Raising a lower bound with many small moment matrices: 8 electrons in 6 orbitals of chlorofluoromethane with its C–H5 bond stretched to 2.10 Å

Chlorofluoromethane (CH₂ClF, SMILES FCCl), with its C–H5 bond stretched from 1.09 to 2.10 Å. Bond lengths in Å: C–Cl 1.78. We keep 8 electrons in 6 delocalized RHF/6-31G orbitals, named by their main parts, and freeze the other 26. Filled in the mean field: 1 = σ(C–Cl), 2 = σ(C–H5) − p(Cl) + p′(Cl), 3 = p(Cl) + p′(Cl), 4 = σ(C–H5) − p′(Cl). Empty: 5 = σ*(C–H5), 6 = σ*(C–Cl).

Let a_p and b_p remove an up and a down electron from orbital p, and E_pq = a_p†a_q + b_p†b_q. Then H = Σ h_pq E_pq + ½ Σ (pq|rs) (E_pq E_rs − δ_qr E_ps) is defined by these rounded integrals, with h_pq = h_qp and (pq|rs) = (qp|rs) = (rs|pq). Any others are set to zero. That can drop small repulsion integrals, apart from their mean field, which we add to h. With that and the rounding, this H is only a model of the active space. Energies are in millihartree.
h11 = −3687, h22 = −3043, h33 = −3172, h44 = −2521, h55 = −2244, h66 = −2804, h12 = 54, h14 = 121, h15 = 1, h16 = 148, h24 = 304, h25 = −132, h26 = −65, h45 = −396, h46 = −54, h56 = −188
(11|11) = 600, (11|22) = 412, (11|33) = 420, (11|44) = 334, (11|55) = 342, (11|66) = 524, (22|22) = 405, (22|33) = 400, (22|44) = 323, (22|55) = 293, (22|66) = 384, (33|33) = 526, (33|44) = 283, (33|55) = 225, (33|66) = 381, (44|44) = 364, (44|55) = 389, (44|66) = 326, (55|55) = 480, (55|66) = 347, (66|66) = 518
(12|12) = 36, (13|13) = 27, (14|14) = 18, (15|15) = 28, (16|16) = 125, (23|23) = 21, (24|24) = 106, (25|25) = 47, (26|26) = 22, (34|34) = 10, (36|36) = 17, (45|45) = 126, (46|46) = 20, (56|56) = 25
(11|12) = −11, (11|14) = −22, (11|15) = 17, (11|16) = 29, (11|24) = −33, (11|25) = 54, (11|45) = 99, (11|46) = 9, (11|56) = 41, (22|12) = −13, (22|14) = −13, (22|16) = −34, (22|24) = −65, (22|25) = 12, (22|26) = 15, (22|45) = 58, (22|56) = 21, (33|12) = −20, (33|14) = −32, (33|15) = −23, (33|16) = −84, (33|24) = −110, (33|26) = 23, (33|45) = 63, (33|46) = 20, (33|56) = 40, (44|12) = 19, (44|14) = 9, (44|15) = 14, (44|16) = 14, (44|24) = 35, (44|45) = −8, (55|12) = 28, (55|14) = 28, (55|15) = 38, (55|16) = 71, (55|24) = 99, (55|25) = 23, (55|26) = −14, (55|45) = −21, (55|56) = −19, (66|12) = −16, (66|14) = −15, (66|15) = 16, (66|16) = 55, (66|24) = −15, (66|25) = 60, (66|26) = −10, (66|45) = 103, (66|46) = −12, (66|56) = 17
(12|15) = 16, (12|16) = 12, (12|24) = 18, (12|26) = −12, (12|46) = 12, (13|36) = −18, (14|15) = 16, (14|16) = 21, (14|24) = 28, (14|25) = 8, (15|16) = 38, (15|24) = 27, (15|25) = 22, (15|45) = 21, (16|24) = 69, (16|25) = 40, (16|26) = −24, (16|45) = 20, (16|46) = −22, (16|56) = −16, (23|34) = −12, (24|25) = 21, (24|26) = −18, (24|45) = −29, (24|46) = −15, (24|56) = −27, (25|26) = −9, (25|45) = 64, (25|46) = −16, (26|45) = −10, (26|56) = 11, (45|46) = −14, (45|56) = 15, (46|56) = 16

E₀ is the lowest energy of this finite-basis H for 8 electrons with total spin 0. ⟨H⟩ is linear in the moments γ_pq = ⟨E_pq⟩ and Γ(pq|rs) = ⟨E_pq E_rs⟩ − δ_qr γ_ps, the spin-free one- and two-electron reduced density matrices (RDMs). As H is real, we can take the state to be real, with γ_pq = γ_qp and Γ(pq|rs) = Γ(rs|pq) = Γ(qp|sr). Minimizing ⟨H⟩ over all values of the moments that meet a chosen set of necessary conditions is a semidefinite program, and gives a lower bound (the variational 2-RDM method, or bootstrap).

Our operators are the excitations E_pq, the triplet excitations M_pq = √6 b_p†a_q, the singlet pairs S_pq = b_q a_p + b_p a_q, the triplet pairs T_pq = √6 a_q a_p, the hole pairs S† and T†, and c_p = √2 a_p and c†. The square roots only clear fractions. Averaging a state over all directions of its spin leaves γ and Γ unchanged, so we always do so, for trial states too. Then γ and Γ determine the averages of our operators' products, through ⟨a_p†a_q⟩ = γ_pq/2, ⟨a_p†b_r†b_s a_q⟩ = [2Γ(pq|rs) + Γ(ps|rq)]/6 and ⟨a_p†a_r†a_s a_q⟩ = [Γ(pq|rs) − Γ(ps|rq)]/6, and the same with a and b exchanged.

The N-representability conditions that we impose are:
- Sum rules, two for the number of electrons and one for the total spin: Σ γ_pp = 8, Σ_r Γ(pq|rr) = 7γ_pq and Σ_r Γ(pr|rq) = −2γ_pq.
- The square O†O has ⟨O†O⟩ ≥ 0 for every real combination O of the operators in a chosen basis, so that their moment matrix ⟨A†B⟩ is positive semidefinite. It has a block for each type of operator, and the constant 1 counts as type E. Complete blocks give the P (S, T), Q (S†, T†) and G (E, M) conditions.

For a cubic operator O, the three-body terms cancel in the anticommutator {O†, O} = O†O + OO†, which we take as its square. So ⟨{O†, O}⟩ ≥ 0 is one more condition on the same moments (Erdahl). Cubic operators in the basis get blocks of their own, with entries ⟨{A†, B}⟩. The blocks Ec and Ma hold the products E_pq c_r (spin 1/2) and M_pq a_r (spin 3/2), and if complete they give the T2 condition. Sc and Ta hold S_pq c_r (spin 1/2) and T_pq a_r (spin 3/2), and give T1. Not all are independent, as S_pq c_r + S_qr c_p + S_rp c_q = 0.

This H is small enough to diagonalize, so we do that first. To make a trial state, we take the main kets of the exact lowest state, and optimize and round their amplitudes. This trial state, which we don't normalize, gives an upper bound. In its kets, pq creates the singlet pair a_p†b_q† + a_q†b_p†, and pp creates a_p†b_p†.
ψ = 1000|11 22 33 44⟩ − 277|11 22 33 55⟩ + 120|11 24 33 55⟩ − 84|22 33 44 66⟩ − 59|11 33 44 55⟩ + 33|14 22 33 55⟩ − 29|22 33 44 56⟩ − 25|11 24 33 56⟩ + 24|22 33 55 66⟩ + 21|12 33 44 55⟩ − 21|16 25 33 44⟩ − 20|14 22 33 66⟩ − 19|12 33 44 66⟩ + 18|11 22 33 56⟩ − 18|11 33 44 66⟩ − 17|22 33 44 55⟩ − 14|11 22 44 66⟩ − 14|24 33 55 66⟩ − 13|11 22 33 66⟩ + 13|11 33 44 56⟩ − 11|15 22 33 44⟩ − 9|11 26 33 45⟩ + 9|14 22 33 56⟩ + 9|16 22 33 55⟩ + 9|33 44 55 66⟩ − 6|11 22 33 46⟩ − 6|11 26 33 55⟩ + 6|16 22 33 44⟩ + 6|22 33 46 55⟩ − 5|11 22 33 45⟩ + 5|11 33 55 66⟩ + 5|12 33 44 56⟩ + 5|15 22 33 66⟩ − 4|15 24 33 66⟩ + 4|16 24 33 55⟩ − 4|16 33 44 55⟩ + 4|25 33 44 66⟩ + 3|11 22 55 66⟩ + 3|15 33 44 66⟩ − 2|11 24 55 66⟩ − 2|11 25 33 44⟩ − 2|12 33 45 66⟩ + 2|26 33 44 55⟩ + |11 33 45 66⟩ − |14 33 55 66⟩
Its energy is U ≈ −14776.305, and its correlation energy, counted from its first ket, is 77. The orbitals hold 1.98, 1.96, 2.00, 1.83, 0.21 and 0.03 electrons, each rounded separately. By the gap we mean U minus the lower bound, and by a gain or loss a rise or fall of the lower bound. We also use E₀ to judge our progress and decide when to stop.

We start with every linear and quadratic operator in the basis. The bound is then −14778.395.

Small matrices are cheaper than large ones, so instead of enlarging that basis we now choose small sets of operators of one type, and require each set's own moment matrix to be positive semidefinite. Sets may overlap. A step can start a new set, extend one, or merge two, and its cost is the number of new entries below the diagonal. At each step we look for moves that would rule out the current minimizer, and shortlist them by cheap estimates that use ψ. We try each candidate by solving again, and keep the one that gains most for its cost. Those that we show or work through are picked afterwards: the best of each sort of move, and a random sample of the others. Choices are made before rounding, and ties or very near ties are broken arbitrarily. Gains, losses and computed bounds follow from the rounded gaps, so a very small gain or loss shows as zero. Moments, matrix entries, weights and other diagnostics are each rounded from unrounded values, so they can disagree in the last digits, or show as zero when small. Numbers are computed in floating point unless they are called proved. Proved bounds are rounded outwards, and the windows between them come from the printed numbers, as do percentages. By the minimizer we mean the optimal moments, taken near their analytic centre if they aren't unique.

Step 1, showing only what we keep:
step | gap | choice | cost | gain
1 | 2.090 | start {S11c6, S15c2, S15c4, S44c6} | 6 | 0.081

The dual solution is a certificate: it writes ⟨H⟩ as the bound plus nonnegative terms, such as weighted squares. A term's slack is its value in ψ, so the slacks add up to the gap and show where the bound, or ψ, falls short. In a tight certificate, an operator's square can therefore have a large weight only if the operator nearly annihilates ψ. A certificate's split into squares isn't unique, so squares that we quote in different places can come from different splits.

Step 2. The gap is 2.009. We try 18 candidates, and show 5.
Slack in each block or other part of the certificate, leaving out any that rounds to zero: E 0.96, M 0.31, S 0.14, S† 0.20, T† 0.25, Sc 0.15.
Terms with most slack, taking at most one from each block: the square of E16 + 0.94 E45 + 0.69 E25 + 0.47 E66 + … with weight 77 has 0.31; the square of T16† + 0.25 T15† − 0.24 T26† + 0.18 T45† + … with weight 78 has 0.23; the square of M16 − 0.7 M66 − 0.52 M45 − 0.34 M11 + … with weight 25 has 0.17.
candidate | a violated O | ⟨{O†, O}⟩ | in ψ | cost | gain
add S46c5 to {S11c6, S15c2, S15c4, S44c6} | S15c4 + 0.44 S15c2 + 0.4 S11c6 + 0.4 S46c5 − 0.1 S44c6 | −0.0016 | 0.0074 | 4 | 0.033
add S56c4 to {S11c6, S15c2, S15c4, S44c6} | S15c4 + 0.5 S11c6 + 0.44 S15c2 − 0.3 S56c4 − 0.1 S44c6 | −0.0022 | 0.0073 | 4 | 0.041
add S66c1 to {S11c6, S15c2, S15c4, S44c6} | S15c4 + 0.6 S11c6 + 0.4 S15c2 − 0.4 S66c1 − 0.1 S44c6 | −0.0053 | 0.0085 | 4 | 0.102
add S66c2 to {S11c6, S15c2, S15c4, S44c6} | S15c4 + 0.5 S11c6 + 0.45 S15c2 − 0.1 S44c6 − 0.1 S66c2 | −0.0011 | 0.0076 | 4 | 0.023
start {M54a6, M61a6, M62a6, M64a6} | M61a6 − 0.5 M62a6 − 0.5 M64a6 − 0.2 M54a6 | −0.0073 | 0.0082 | 6 | 0.069
We add S66c1 to {S11c6, S15c2, S15c4, S44c6}.

Step 3. The gap is 1.907. We try 20 candidates, and show 7.
The off-diagonal moments that lower the minimizer's energy most, relative to ψ, are Γ(11|45) = −0.017 (−0.012 in ψ; coefficient 198 in ⟨H⟩, counting every term with this moment), Γ(45|45) = −0.500 (−0.493 in ψ; coefficient 126 in ⟨H⟩) and Γ(16|25) = −0.093 (−0.084 in ψ; coefficient 80 in ⟨H⟩).
candidate | a violated O | ⟨{O†, O}⟩ | in ψ | cost | gain
add S11c4 to {S11c6, S15c2, S15c4, S44c6, S66c1} | S15c4 + 0.6 S11c6 + 0.44 S15c2 − 0.2 S66c1 − 0.1 S44c6 + 0.01 S11c4 | −0.0010 | 0.0063 | 5 | 0.022
add S24c6 to {S11c6, S15c2, S15c4, S44c6, S66c1} | S15c4 + 0.6 S11c6 + 0.44 S15c2 − 0.3 S66c1 − 0.15 S44c6 + 0.14 S24c6 | −0.0010 | 0.0066 | 5 | 0.022
add S26c4 to {S11c6, S15c2, S15c4, S44c6, S66c1} | S15c4 + 0.6 S11c6 + 0.46 S15c2 − 0.3 S26c4 − 0.3 S66c1 − 0.14 S44c6 | −0.0024 | 0.0054 | 5 | 0.054
add S44c1 to {S11c6, S15c2, S15c4, S44c6, S66c1} | S15c4 + 0.6 S11c6 + 0.45 S15c2 − 0.3 S66c1 − 0.1 S44c6 − 0.01 S44c1 | −0.00050 | 0.0071 | 5 | 0.012
start {M11a6, M12a5, M14a5, M41a5} | M11a6 − 0.7 M14a5 − 0.5 M12a5 − 0.15 M41a5 | −0.0059 | 0.0077 | 6 | 0.067
start {M52a6, M54a5, M61a6, M62a6} | M61a6 − 0.7 M62a6 − 0.4 M52a6 + 0.3 M54a5 | −0.0048 | 0.012 | 6 | 0.030
start {M52a6, M61a6, M62a6} | M61a6 − 0.7 M62a6 − 0.3 M52a6 | −0.0020 | 0.012 | 3 | 0.005
We start {M11a6, M12a5, M14a5, M41a5}.

Step 4. The gap is 1.840. We try 19 candidates, and show 5.
The minimizer has Γ(11|55) = 0.4029 (0.3997 in ψ) and Γ(14|55) = −0.047 (−0.042 in ψ; coefficient 56 in ⟨H⟩). For A = M14a5, B = M11a5, C = M12a5 and D = M11a6,
⟨{A†, A}⟩ = 3γ11 − 2Γ(11|44) − 2Γ(11|55) − Γ(14|41) − Γ(15|51) + Γ(44|55) − Γ(45|54) = 0.0228
⟨{A†, B}⟩ = −3Γ(11|14) + Γ(14|55) − Γ(15|54) = −0.0141, ⟨{B†, B}⟩ = 3γ11 − 3Γ(11|11) − Γ(11|55) − 2Γ(15|51) = 0.0237
⟨{A†, C}⟩ = −2Γ(11|24) − Γ(12|41) + Γ(24|55) − Γ(25|54) = −0.0076, ⟨{B†, C}⟩ = −3Γ(11|12) + Γ(12|55) − Γ(15|52) = −0.0137, ⟨{C†, C}⟩ = 3γ11 − 2Γ(11|22) − 2Γ(11|55) − Γ(12|21) − Γ(15|51) + Γ(22|55) − Γ(25|52) = 0.0268
⟨{A†, D}⟩ = Γ(14|65) − Γ(15|64) = 0.0075, ⟨{B†, D}⟩ = −Γ(11|56) − 2Γ(15|61) = −0.0043, ⟨{C†, D}⟩ = Γ(12|65) − Γ(15|62) = 0.0068, ⟨{D†, D}⟩ = 3γ11 − 3Γ(11|11) − Γ(11|66) − 2Γ(16|61) = 0.0150
So O = A + 0.9B + 0.9C − 0.6D has ⟨{O†, O}⟩ = −0.0038, against 0.0067 in ψ.
candidate | a violated O | ⟨{O†, O}⟩ | in ψ | cost | gain
add M11a5 to {M11a6, M12a5, M14a5, M41a5} | M14a5 + 0.9 M11a5 + 0.9 M12a5 − 0.6 M11a6 | −0.0038 | 0.0067 | 4 | 0.018
add M61a6 to {M11a6, M12a5, M14a5, M41a5} | M11a6 − 0.6 M61a6 − 0.5 M14a5 − 0.4 M12a5 − 0.1 M41a5 | −0.0059 | 0.0046 | 4 | 0.154
add M62a4 to {M11a6, M12a5, M14a5, M41a5} | M11a6 − 0.8 M14a5 − 0.4 M12a5 − 0.14 M41a5 − 0.02 M62a4 | −0.0012 | 0.0062 | 4 | 0.027
add S11c4 to {S11c6, S15c2, S15c4, S44c6, S66c1} | S15c4 + 0.5 S11c6 + 0.44 S15c2 − 0.27 S66c1 − 0.08 S44c6 + 0.02 S11c4 | −0.0014 | 0.0063 | 5 | 0.024
start {M54a6, M61a6, M62a6, M64a6} | M61a6 − 0.5 M62a6 − 0.5 M64a6 − 0.2 M54a6 | −0.0068 | 0.0082 | 6 | 0.050
We add M61a6 to {M11a6, M12a5, M14a5, M41a5}.

Step 5. The gap is 1.686. We try 19 candidates, and show 6.
candidate | a violated O | ⟨{O†, O}⟩ | in ψ | cost | gain
add M51a4 to {M11a6, M12a5, M14a5, M41a5, M61a6} | M11a6 − 0.6 M14a5 − 0.4 M12a5 − 0.4 M61a6 − 0.2 M41a5 + 0.03 M51a4 | −0.0011 | 0.0039 | 5 | 0.045
add M55a6 to {M11a6, M12a5, M14a5, M41a5, M61a6} | M11a6 − 0.6 M14a5 − 0.6 M55a6 − 0.6 M61a6 − 0.5 M12a5 − 0.1 M41a5 | −0.0038 | 0.0042 | 5 | 0.066
add M62a4 to {M11a6, M12a5, M14a5, M41a5, M61a6} | M11a6 − 0.7 M14a5 − 0.41 M12a5 − 0.4 M61a6 − 0.13 M41a5 − 0.01 M62a4 | −0.00075 | 0.0039 | 5 | 0.033
add S55c6 to {S11c6, S15c2, S15c4, S44c6, S66c1} | S15c4 + 0.45 S15c2 + 0.4 S11c6 − 0.3 S66c1 − 0.23 S44c6 − 0.05 S55c6 | −0.0018 | 0.0053 | 5 | 0.025
start {S16c5, S26c5, S46c5} | S26c5 + S46c5 + 0.7 S16c5 | −0.0030 | 0.0072 | 3 | 0.004
start {S16c5, S26c5, S46c5, S55c1} | S46c5 + 0.9 S26c5 + 0.7 S16c5 − 0.1 S55c1 | −0.0066 | 0.0078 | 6 | 0.024
We add M55a6 to {M11a6, M12a5, M14a5, M41a5, M61a6}.

Step 6. The gap is 1.620. We try 20 candidates, and show 5.
The minimizer has γ66 = 0.0286 (0.0254 in ψ) and γ55 = 0.212 (0.208 in ψ). For A = S26c1, B = S15c6 and C = S46c1,
⟨{A†, A}⟩ = 4 − 2γ11 − 2γ22 − 2γ66 + Γ(11|22) + Γ(11|66) + 2Γ(22|66) + 2Γ(26|62) = 0.0071
⟨{A†, B}⟩ = γ25 − Γ(11|25) − Γ(12|51) − Γ(25|66) − Γ(26|65) = 0.0048, ⟨{B†, B}⟩ = 4 − 2γ11 − 2γ55 − 2γ66 + 2Γ(11|55) + Γ(11|66) + 2Γ(15|51) + Γ(55|66) = 0.0086
⟨{A†, C}⟩ = −2γ24 + Γ(11|24) + 2Γ(24|66) + 2Γ(26|64) = −0.0057, ⟨{B†, C}⟩ = γ45 − Γ(11|45) − Γ(14|51) − Γ(45|66) − Γ(46|65) = 0.0048, ⟨{C†, C}⟩ = 4 − 2γ11 − 2γ44 − 2γ66 + Γ(11|44) + Γ(11|66) + 2Γ(44|66) + 2Γ(46|64) = 0.0127
So O = A − 0.8B + 0.7C has ⟨{O†, O}⟩ = −0.0022, against 0.0085 in ψ.
candidate | a violated O | ⟨{O†, O}⟩ | in ψ | cost | gain
add M11a4 to {M11a6, M12a5, M14a5, M41a5, M55a6, M61a6} | M11a6 − 0.6 M14a5 − 0.6 M61a6 + 0.5 M11a4 − 0.4 M12a5 − 0.15 M41a5 | −0.0035 | 0.0062 | 6 | 0.068
add M64a6 to {M11a6, M12a5, M14a5, M41a5, M55a6, M61a6} | M11a6 − 0.6 M14a5 − 0.5 M61a6 − 0.45 M12a5 + 0.2 M64a6 − 0.12 M41a5 | −0.00032 | 0.0047 | 6 | 0.028
start {M54a6, M61a6, M62a6, M64a6} | M61a6 − 0.6 M64a6 − 0.5 M62a6 − 0.2 M54a6 | −0.0055 | 0.0077 | 6 | 0.027
start {S15c6, S26c1, S46c1} | S26c1 − 0.8 S15c6 + 0.7 S46c1 | −0.0022 | 0.0085 | 3 | 0.002
start {S16c5, S26c5, S45c6, S46c5} | S26c5 + S46c5 + 0.8 S16c5 − 0.6 S45c6 | −0.0091 | 0.0055 | 6 | 0.016
We add M11a4 to {M11a6, M12a5, M14a5, M41a5, M55a6, M61a6}.

Step 7. The gap is 1.552. We try 21 candidates, and show 4.
candidate | a violated O | ⟨{O†, O}⟩ | in ψ | cost | gain
add M12a6 to {M11a4, M11a6, M12a5, M14a5, M41a5, M55a6, M61a6} | M11a6 − 0.4 M55a6 − 0.4 M61a6 − 0.2 M12a6 − 0.2 M14a5 − 0.1 M41a5 | −0.00037 | 0.0037 | 7 | 0.013
add M45a6 to {M11a4, M11a6, M12a5, M14a5, M41a5, M55a6, M61a6} | (no short one found with round coefficients and a sizeable violation) | – | – | 7 | 0.018
add M51a5 to {M11a4, M11a6, M12a5, M14a5, M41a5, M55a6, M61a6} | M61a6 + 0.6 M51a5 − 0.5 M11a6 − 0.4 M11a4 + 0.2 M14a5 + 0.08 M41a5 | −0.0010 | 0.0041 | 7 | 0.035
start {M54a6, M61a6, M62a6, M64a6} | M61a6 − 0.6 M64a6 − 0.5 M62a6 − 0.2 M54a6 | −0.0034 | 0.0077 | 6 | 0.011
We add M51a5 to {M11a4, M11a6, M12a5, M14a5, M41a5, M55a6, M61a6}.

Step 8. The gap is 1.517. We try 20 candidates, and show 4.
The minimizer has Γ(14|55) = −0.047 (−0.042 in ψ; coefficient 56 in ⟨H⟩) and Γ(11|55) = 0.4025 (0.3997 in ψ). For A = M11a5, B = M12a5, C = M14a5 and D = M41a5,
⟨{A†, A}⟩ = 3γ11 − 3Γ(11|11) − Γ(11|55) − 2Γ(15|51) = 0.0233
⟨{A†, B}⟩ = −3Γ(11|12) + Γ(12|55) − Γ(15|52) = −0.01258, ⟨{B†, B}⟩ = 3γ11 − 2Γ(11|22) − 2Γ(11|55) − Γ(12|21) − Γ(15|51) + Γ(22|55) − Γ(25|52) = 0.0236
⟨{A†, C}⟩ = −3Γ(11|14) + Γ(14|55) − Γ(15|54) = −0.01399, ⟨{B†, C}⟩ = −2Γ(11|24) − Γ(12|41) + Γ(24|55) − Γ(25|54) = −0.0059, ⟨{C†, C}⟩ = 3γ11 − 2Γ(11|44) − 2Γ(11|55) − Γ(14|41) − Γ(15|51) + Γ(44|55) − Γ(45|54) = 0.0221
⟨{A†, D}⟩ = 3γ14 − 3Γ(11|14) − 2Γ(14|55) − Γ(15|54) = 0.0708, ⟨{B†, D}⟩ = −3Γ(12|14) = −0.0033, ⟨{C†, D}⟩ = −3Γ(14|14) = −0.0296, ⟨{D†, D}⟩ = 3γ44 − 2Γ(11|44) + Γ(11|55) − Γ(14|41) − Γ(15|51) − 2Γ(44|55) − Γ(45|54) = 0.54
So O = A + 0.7B + 0.7C − 0.1D has ⟨{O†, O}⟩ = −0.0014, against 0.0053 in ψ.
candidate | a violated O | ⟨{O†, O}⟩ | in ψ | cost | gain
add M44a5 to {M11a4, M11a6, M12a5, M14a5, M41a5, M51a5, M55a6, M61a6} | (no short one found with round coefficients and a sizeable violation) | – | – | 8 | 0.018
add M45a6 to {M11a4, M11a6, M12a5, M14a5, M41a5, M51a5, M55a6, M61a6} | (no short one found with round coefficients and a sizeable violation) | – | – | 8 | 0.016
add M62a4 to {M11a4, M11a6, M12a5, M14a5, M41a5, M51a5, M55a6, M61a6} | (no short one found with round coefficients and a sizeable violation) | – | – | 8 | 0.027
start {M11a5, M12a5, M14a5, M41a5} | M11a5 + 0.7 M12a5 + 0.7 M14a5 − 0.1 M41a5 | −0.0014 | 0.0053 | 6 | 0.003
We add M62a4 to {M11a4, M11a6, M12a5, M14a5, M41a5, M51a5, M55a6, M61a6}.

Step 9. The gap is 1.490. We try 20 candidates, and show 7.
Slack by part: E 0.75, M 0.12, S 0.05, S† 0.23, T† 0.19, Ma 0.15.
Terms with most slack: the square of E45 + 0.7 E25 + 0.49 E16 + 0.38 E54 + … with weight 107 has 0.31; the square of T16† + 0.41 T45† + 0.35 T15† + 0.19 T25† + … with weight 64 has 0.17; the square of M11a6 − 0.67 M61a6 − 0.58 M14a5 − 0.4 M12a5 + … with weight 47 has 0.15.
The minimizer has Γ(14|55) = −0.047 (−0.042 in ψ; coefficient 56 in ⟨H⟩) and Γ(11|55) = 0.4028 (0.3997 in ψ). For A = M11a5, B = M12a5, C = M14a5 and D = M41a5,
⟨{A†, A}⟩ = 3γ11 − 3Γ(11|11) − Γ(11|55) − 2Γ(15|51) = 0.0234
⟨{A†, B}⟩ = −3Γ(11|12) + Γ(12|55) − Γ(15|52) = −0.0125, ⟨{B†, B}⟩ = 3γ11 − 2Γ(11|22) − 2Γ(11|55) − Γ(12|21) − Γ(15|51) + Γ(22|55) − Γ(25|52) = 0.0230
⟨{A†, C}⟩ = −3Γ(11|14) + Γ(14|55) − Γ(15|54) = −0.0143, ⟨{B†, C}⟩ = −2Γ(11|24) − Γ(12|41) + Γ(24|55) − Γ(25|54) = −0.0059, ⟨{C†, C}⟩ = 3γ11 − 2Γ(11|44) − 2Γ(11|55) − Γ(14|41) − Γ(15|51) + Γ(44|55) − Γ(45|54) = 0.0227
⟨{A†, D}⟩ = 3γ14 − 3Γ(11|14) − 2Γ(14|55) − Γ(15|54) = 0.0708, ⟨{B†, D}⟩ = −3Γ(12|14) = −0.003, ⟨{C†, D}⟩ = −3Γ(14|14) = −0.028, ⟨{D†, D}⟩ = 3γ44 − 2Γ(11|44) + Γ(11|55) − Γ(14|41) − Γ(15|51) − 2Γ(44|55) − Γ(45|54) = 0.54
So O = A + 0.7B + 0.7C − 0.1D has ⟨{O†, O}⟩ = −0.0019, against 0.0053 in ψ.
candidate | a violated O | ⟨{O†, O}⟩ | in ψ | cost | gain
add M11a5 to {M11a4, M11a6, M12a5, M14a5, M41a5, M51a5, M55a6, M61a6, M62a4} | M11a5 + 0.6 M12a5 + 0.6 M14a5 − 0.4 M55a6 − 0.1 M41a5 | −0.0029 | 0.0045 | 9 | 0.017
add M12a6 to {M11a4, M11a6, M12a5, M14a5, M41a5, M51a5, M55a6, M61a6, M62a4} | M11a6 − 0.4 M61a6 − 0.3 M55a6 − 0.22 M12a6 − 0.2 M14a5 − 0.09 M41a5 | −0.00026 | 0.0031 | 9 | 0.025
add M14a6 to {M11a4, M11a6, M12a5, M14a5, M41a5, M51a5, M55a6, M61a6, M62a4} | M11a6 − 0.3 M14a5 − 0.3 M61a6 − 0.26 M12a5 − 0.1 M41a5 − 0.08 M14a6 | −0.00012 | 0.0026 | 9 | 0.011
add M51a2 to {M11a4, M11a6, M12a5, M14a5, M41a5, M51a5, M55a6, M61a6, M62a4} | (no short one found with round coefficients and a sizeable violation) | – | – | 9 | 0.008
add M51a6 to {M11a4, M11a6, M12a5, M14a5, M41a5, M51a5, M55a6, M61a6, M62a4} | (no short one found with round coefficients and a sizeable violation) | – | – | 9 | 0.008
add M64a5 to {M11a4, M11a6, M12a5, M14a5, M41a5, M51a5, M55a6, M61a6, M62a4} | (no short one found with round coefficients and a sizeable violation) | – | – | 9 | 0.016
start {M11a5, M12a5, M14a5, M41a5} | M11a5 + 0.7 M12a5 + 0.7 M14a5 − 0.1 M41a5 | −0.0019 | 0.0053 | 6 | 0.003
We add M12a6 to {M11a4, M11a6, M12a5, M14a5, M41a5, M51a5, M55a6, M61a6, M62a4}.

Step 10. The gap is 1.465. We try 19 candidates, and show 7.
The minimizer has Γ(11|55) = 0.4031 (0.3997 in ψ) and Γ(14|55) = −0.046 (−0.042 in ψ; coefficient 56 in ⟨H⟩). For A = M11a5, B = M12a5, C = M14a5 and D = M41a5,
⟨{A†, A}⟩ = 3γ11 − 3Γ(11|11) − Γ(11|55) − 2Γ(15|51) = 0.0225
⟨{A†, B}⟩ = −3Γ(11|12) + Γ(12|55) − Γ(15|52) = −0.0127, ⟨{B†, B}⟩ = 3γ11 − 2Γ(11|22) − 2Γ(11|55) − Γ(12|21) − Γ(15|51) + Γ(22|55) − Γ(25|52) = 0.0213
⟨{A†, C}⟩ = −3Γ(11|14) + Γ(14|55) − Γ(15|54) = −0.0142, ⟨{B†, C}⟩ = −2Γ(11|24) − Γ(12|41) + Γ(24|55) − Γ(25|54) = −0.0058, ⟨{C†, C}⟩ = 3γ11 − 2Γ(11|44) − 2Γ(11|55) − Γ(14|41) − Γ(15|51) + Γ(44|55) − Γ(45|54) = 0.0221
⟨{A†, D}⟩ = 3γ14 − 3Γ(11|14) − 2Γ(14|55) − Γ(15|54) = 0.069, ⟨{B†, D}⟩ = −3Γ(12|14) = −0.003, ⟨{C†, D}⟩ = −3Γ(14|14) = −0.029, ⟨{D†, D}⟩ = 3γ44 − 2Γ(11|44) + Γ(11|55) − Γ(14|41) − Γ(15|51) − 2Γ(44|55) − Γ(45|54) = 0.54
So O = A + 0.7B + 0.7C − 0.1D has ⟨{O†, O}⟩ = −0.0035, against 0.0053 in ψ.
candidate | a violated O | ⟨{O†, O}⟩ | in ψ | cost | gain
add M11a5 to {M11a4, M11a6, M12a5, M12a6, M14a5, M41a5, M51a5, M55a6, M61a6, M62a4} | M11a5 + 0.7 M12a5 + 0.7 M14a5 − 0.1 M41a5 | −0.0035 | 0.0053 | 10 | 0.028
add M41a4 to {M11a4, M11a6, M12a5, M12a6, M14a5, M41a5, M51a5, M55a6, M61a6, M62a4} | (no short one found with round coefficients and a sizeable violation) | – | – | 10 | 0.007
add M52a6 to {M11a4, M11a6, M12a5, M12a6, M14a5, M41a5, M51a5, M55a6, M61a6, M62a4} | (no short one found with round coefficients and a sizeable violation) | – | – | 10 | 0.008
add M64a6 to {M11a4, M11a6, M12a5, M12a6, M14a5, M41a5, M51a5, M55a6, M61a6, M62a4} | (no short one found with round coefficients and a sizeable violation) | – | – | 10 | 0.005
add M65a6 to {M11a4, M11a6, M12a5, M12a6, M14a5, M41a5, M51a5, M55a6, M61a6, M62a4} | M65a6 − 0.9 M11a6 + 0.9 M12a5 + 0.9 M14a5 − 0.3 M51a5 + 0.13 M41a5 | −0.0024 | 0.0086 | 10 | 0.006
start {M11a5, M12a5, M14a5, M41a5} | M11a5 + 0.7 M12a5 + 0.7 M14a5 − 0.1 M41a5 | −0.0035 | 0.0053 | 6 | 0.011
start {M54a6, M61a6, M62a6, M64a6} | M61a6 − 0.6 M62a6 − 0.6 M64a6 − 0.2 M54a6 | −0.0032 | 0.0077 | 6 | 0.009
We add M11a5 to {M11a4, M11a6, M12a5, M12a6, M14a5, M41a5, M51a5, M55a6, M61a6, M62a4}.

Step 11. The gap is 1.437. We try 19 candidates, and show 5.
candidate | a violated O | ⟨{O†, O}⟩ | in ψ | cost | gain
add M11a2 to {M11a4, M11a5, M11a6, M12a5, M12a6, M14a5, M41a5, M51a5, M55a6, M61a6, M62a4} | M61a6 − 0.7 M11a4 − 0.6 M11a2 + 0.5 M51a5 − 0.3 M11a6 + 0.08 M41a5 | −0.0012 | 0.0034 | 11 | 0.021
add M15a6 to {M11a4, M11a5, M11a6, M12a5, M12a6, M14a5, M41a5, M51a5, M55a6, M61a6, M62a4} | (no short one found with round coefficients and a sizeable violation) | – | – | 11 | 0.016
add M41a2 to {M11a4, M11a5, M11a6, M12a5, M12a6, M14a5, M41a5, M51a5, M55a6, M61a6, M62a4} | (no short one found with round coefficients and a sizeable violation) | – | – | 11 | 0.011
add M42a4 to {M11a4, M11a5, M11a6, M12a5, M12a6, M14a5, M41a5, M51a5, M55a6, M61a6, M62a4} | (no short one found with round coefficients and a sizeable violation) | – | – | 11 | 0.008
add M65a6 to {M11a4, M11a5, M11a6, M12a5, M12a6, M14a5, M41a5, M51a5, M55a6, M61a6, M62a4} | (no short one found with round coefficients and a sizeable violation) | – | – | 11 | 0.004
We add M11a2 to {M11a4, M11a5, M11a6, M12a5, M12a6, M14a5, M41a5, M51a5, M55a6, M61a6, M62a4}.

Step 12. The gap is 1.416. We try 19 candidates, and show 5.
candidate | a violated O | ⟨{O†, O}⟩ | in ψ | cost | gain
add M22a6 to {M11a2, M11a4, M11a5, M11a6, M12a5, M12a6, M14a5, M41a5, M51a5, M55a6, M61a6, M62a4} | (no short one found with round coefficients and a sizeable violation) | – | – | 12 | 0.006
add M51a4 to {M11a2, M11a4, M11a5, M11a6, M12a5, M12a6, M14a5, M41a5, M51a5, M55a6, M61a6, M62a4} | (no short one found with round coefficients and a sizeable violation) | – | – | 12 | 0.032
add M52a6 to {M11a2, M11a4, M11a5, M11a6, M12a5, M12a6, M14a5, M41a5, M51a5, M55a6, M61a6, M62a4} | (no short one found with round coefficients and a sizeable violation) | – | – | 12 | 0.005
add M54a5 to {M11a2, M11a4, M11a5, M11a6, M12a5, M12a6, M14a5, M41a5, M51a5, M55a6, M61a6, M62a4} | (no short one found with round coefficients and a sizeable violation) | – | – | 12 | 0.003
add M61a5 to {M11a2, M11a4, M11a5, M11a6, M12a5, M12a6, M14a5, M41a5, M51a5, M55a6, M61a6, M62a4} | M14a5 + 0.9 M11a5 + 0.8 M12a5 − 0.6 M11a6 − 0.06 M61a5 + 0.02 M62a4 | −0.00087 | 0.0033 | 12 | 0.021
We add M51a4 to {M11a2, M11a4, M11a5, M11a6, M12a5, M12a6, M14a5, M41a5, M51a5, M55a6, M61a6, M62a4}.

Step 13. The gap is 1.384. We try 19 candidates, and show 7.
Off the diagonal, the energy is lowered most by Γ(26|33) = −0.013 (0.005 in ψ; coefficient 46 in ⟨H⟩), Γ(45|45) = −0.500 (−0.493 in ψ; coefficient 126 in ⟨H⟩) and Γ(16|25) = −0.092 (−0.084 in ψ; coefficient 80 in ⟨H⟩).
candidate | a violated O | ⟨{O†, O}⟩ | in ψ | cost | gain
add M41a6 to {M11a2, M11a4, M11a5, M11a6, M12a5, M12a6, M14a5, M41a5, M51a4, M51a5, M55a6, M61a6, M62a4} | M11a2 + 0.9 M11a4 − 0.9 M41a6 − 0.7 M61a6 − 0.35 M41a5 + 0.07 M51a4 | −0.0010 | 0.010 | 13 | 0.004
add M42a6 to {M11a2, M11a4, M11a5, M11a6, M12a5, M12a6, M14a5, M41a5, M51a4, M51a5, M55a6, M61a6, M62a4} | (no short one found with round coefficients and a sizeable violation) | – | – | 13 | 0.008
add M51a2 to {M11a2, M11a4, M11a5, M11a6, M12a5, M12a6, M14a5, M41a5, M51a4, M51a5, M55a6, M61a6, M62a4} | (no short one found with round coefficients and a sizeable violation) | – | – | 13 | 0.049
add M54a6 to {M11a2, M11a4, M11a5, M11a6, M12a5, M12a6, M14a5, M41a5, M51a4, M51a5, M55a6, M61a6, M62a4} | (no short one found with round coefficients and a sizeable violation) | – | – | 13 | 0.015
add M61a2 to {M11a2, M11a4, M11a5, M11a6, M12a5, M12a6, M14a5, M41a5, M51a4, M51a5, M55a6, M61a6, M62a4} | (no short one found with round coefficients and a sizeable violation) | – | – | 13 | 0.006
add M61a4 to {M11a2, M11a4, M11a5, M11a6, M12a5, M12a6, M14a5, M41a5, M51a4, M51a5, M55a6, M61a6, M62a4} | M14a5 + 0.9 M12a5 + 0.8 M11a6 − 0.57 M12a6 − 0.1 M51a5 + 0.05 M61a4 | −0.00055 | 0.0069 | 13 | 0.001
add M62a5 to {M11a2, M11a4, M11a5, M11a6, M12a5, M12a6, M14a5, M41a5, M51a4, M51a5, M55a6, M61a6, M62a4} | (no short one found with round coefficients and a sizeable violation) | – | – | 13 | 0.007
We add M51a2 to {M11a2, M11a4, M11a5, M11a6, M12a5, M12a6, M14a5, M41a5, M51a4, M51a5, M55a6, M61a6, M62a4}.

Step 14. The gap is 1.335. We try 20 candidates, and show 6.
candidate | a violated O | ⟨{O†, O}⟩ | in ψ | cost | gain
add M15a6 to {M11a2, M11a4, M11a5, M11a6, M12a5, M12a6, M14a5, M41a5, M51a2, M51a4, M51a5, M55a6, M61a6, M62a4} | (no short one found with round coefficients and a sizeable violation) | – | – | 14 | 0.034
add M24a6 to {M11a2, M11a4, M11a5, M11a6, M12a5, M12a6, M14a5, M41a5, M51a2, M51a4, M51a5, M55a6, M61a6, M62a4} | (no short one found with round coefficients and a sizeable violation) | – | – | 14 | 0.012
add M61a4 to {M11a2, M11a4, M11a5, M11a6, M12a5, M12a6, M14a5, M41a5, M51a2, M51a4, M51a5, M55a6, M61a6, M62a4} | M12a5 + M14a5 + 0.7 M11a6 − 0.57 M12a6 + 0.045 M61a4 + 0.01 M51a4 | −0.00022 | 0.0069 | 14 | 0.004
add M62a5 to {M11a2, M11a4, M11a5, M11a6, M12a5, M12a6, M14a5, M41a5, M51a2, M51a4, M51a5, M55a6, M61a6, M62a4} | (no short one found with round coefficients and a sizeable violation) | – | – | 14 | 0.007
start {E31c3, E33c1} | E31c3 + 0.5 E33c1 | −0.000052 | 0 | 1 | 0.000
start {E33c4, E34c3} | E34c3 + 0.5 E33c4 | −0.000069 | 0 | 1 | 0.001
We add M15a6 to {M11a2, M11a4, M11a5, M11a6, M12a5, M12a6, M14a5, M41a5, M51a2, M51a4, M51a5, M55a6, M61a6, M62a4}.

Step 15. The gap is 1.301. We try 20 candidates, and show 7.
For A = E31c3 and B = E33c1,
⟨{A†, A}⟩ = 2γ33 + Γ(11|33) + 2Γ(13|31) − Γ(33|33) = 1.999407
⟨{A†, B}⟩ = −γ33 − Γ(33|33) = −3.998934, ⟨{B†, B}⟩ = 2γ33 + 2Γ(33|33) = 7.99787
So O = A + 0.5B has ⟨{O†, O}⟩ = −0.000060, against 0 in ψ.
candidate | a violated O | ⟨{O†, O}⟩ | in ψ | cost | gain
add M14a6 to {M11a2, M11a4, M11a5, M11a6, M12a5, M12a6, M14a5, M15a6, M41a5, M51a2, M51a4, M51a5, M55a6, M61a6, M62a4} | (no short one found with round coefficients and a sizeable violation) | – | – | 15 | 0.007
add M22a6 to {M11a2, M11a4, M11a5, M11a6, M12a5, M12a6, M14a5, M15a6, M41a5, M51a2, M51a4, M51a5, M55a6, M61a6, M62a4} | (no short one found with round coefficients and a sizeable violation) | – | – | 15 | 0.025
add M41a6 to {M11a2, M11a4, M11a5, M11a6, M12a5, M12a6, M14a5, M15a6, M41a5, M51a2, M51a4, M51a5, M55a6, M61a6, M62a4} | (no short one found with round coefficients and a sizeable violation) | – | – | 15 | 0.006
add M45a6 to {M11a2, M11a4, M11a5, M11a6, M12a5, M12a6, M14a5, M15a6, M41a5, M51a2, M51a4, M51a5, M55a6, M61a6, M62a4} | (no short one found with round coefficients and a sizeable violation) | – | – | 15 | 0.014
add M54a6 to {M11a2, M11a4, M11a5, M11a6, M12a5, M12a6, M14a5, M15a6, M41a5, M51a2, M51a4, M51a5, M55a6, M61a6, M62a4} | (no short one found with round coefficients and a sizeable violation) | – | – | 15 | 0.009
add M61a4 to {M11a2, M11a4, M11a5, M11a6, M12a5, M12a6, M14a5, M15a6, M41a5, M51a2, M51a4, M51a5, M55a6, M61a6, M62a4} | M12a5 + M14a5 + 0.8 M11a6 − 0.6 M12a6 + 0.05 M61a4 | −0.00091 | 0.0078 | 15 | 0.004
start {E31c3, E33c1} | E31c3 + 0.5 E33c1 | −0.000060 | 0 | 1 | 0.001
We add M22a6 to {M11a2, M11a4, M11a5, M11a6, M12a5, M12a6, M14a5, M15a6, M41a5, M51a2, M51a4, M51a5, M55a6, M61a6, M62a4}.

Steps 16 to 19, showing only what we keep:
step | gap | choice | cost | gain
16 | 1.276 | add M61a5 to {M11a2, M11a4, M11a5, M11a6, M12a5, M12a6, M14a5, M15a6, M22a6, M41a5, M51a2, M51a4, M51a5, M55a6, M61a6, M62a4} | 16 | 0.022
17 | 1.254 | add M45a6 to {M11a2, M11a4, M11a5, M11a6, M12a5, M12a6, M14a5, M15a6, M22a6, M41a5, M51a2, M51a4, M51a5, M55a6, M61a5, M61a6, M62a4} | 17 | 0.014
18 | 1.240 | add M51a6 to {M11a2, M11a4, M11a5, M11a6, M12a5, M12a6, M14a5, M15a6, M22a6, M41a5, M45a6, M51a2, M51a4, M51a5, M55a6, M61a5, M61a6, M62a4} | 18 | 0.016
19 | 1.224 | add M41a6 to {M11a2, M11a4, M11a5, M11a6, M12a5, M12a6, M14a5, M15a6, M22a6, M41a5, M45a6, M51a2, M51a4, M51a5, M51a6, M55a6, M61a5, M61a6, M62a4} | 19 | 0.020

We stop here to keep the program small. We end with 2 sets and 200 entries, for which the bound is −14777.509 and the gap is 1.204:
set | loss if removed
M11a2, M11a4, M11a5, M11a6, M12a5, M12a6, M14a5, M15a6, M22a6, M41a5, M41a6, M45a6, M51a2, M51a4, M51a5, M51a6, M55a6, M61a5, M61a6, M62a4 | 0.703
S11c6, S15c2, S15c4, S44c6, S66c1 | 0.000

Completing every cubic block would leave a gap of 0.069.

The sum-of-squares certificate for the conditions that we chose, rounded to rational numbers and verified in exact arithmetic, proves E₀ ≥ −14777.509. These are some of its main squares:
weight | operator | slack
322 | E16 + 0.38 E55 + 0.22 E44 − 0.76 + … | 0.18
115 | E45 + 0.61 E25 − 0.53 E55 + 0.53 + … | 0.28
65 | M66 + 0.97 M11 + 0.96 M44 + 0.9 M22 + … | 0.02
57 | M11a6 − 0.51 M61a6 − 0.44 M14a5 − 0.26 M41a5 + … | 0.04
14 | M11a5 + 0.68 M14a5 + 0.64 M12a5 − 0.63 M61a6 + … | 0.04
6.7 | M41a6 − 0.47 M11a2 + 0.43 M14a5 + 0.42 M41a5 + … | 0.02
The sum M22 + M44 is √6 times the spin-lowering operator of orbital 2 and σ(C–H5) − p′(Cl) together, whose spins largely cancel: its square averages to 0.022 in ψ, against 0.092 for M44 alone.
Since M12a5 puts an electron into the nearly full σ(C–Cl), and its adjoint puts an electron into the nearly full orbital 2, both nearly annihilate ψ, and its square averages to only 0.021 there.
Since M41a6 takes an electron from the nearly empty σ*(C–Cl), and its adjoint puts an electron into the nearly full σ(C–Cl), both nearly annihilate ψ, and its square averages to only 0.014 there.

With the trial state, we have proved −14777.509 ≤ E₀ ≤ −14776.304, a window of 1.205, or 1.6% of ψ's correlation energy. Our earlier diagonalization gave E₀ ≈ −14776.348, so the lower bound is off by 1.161 and the upper by 0.044.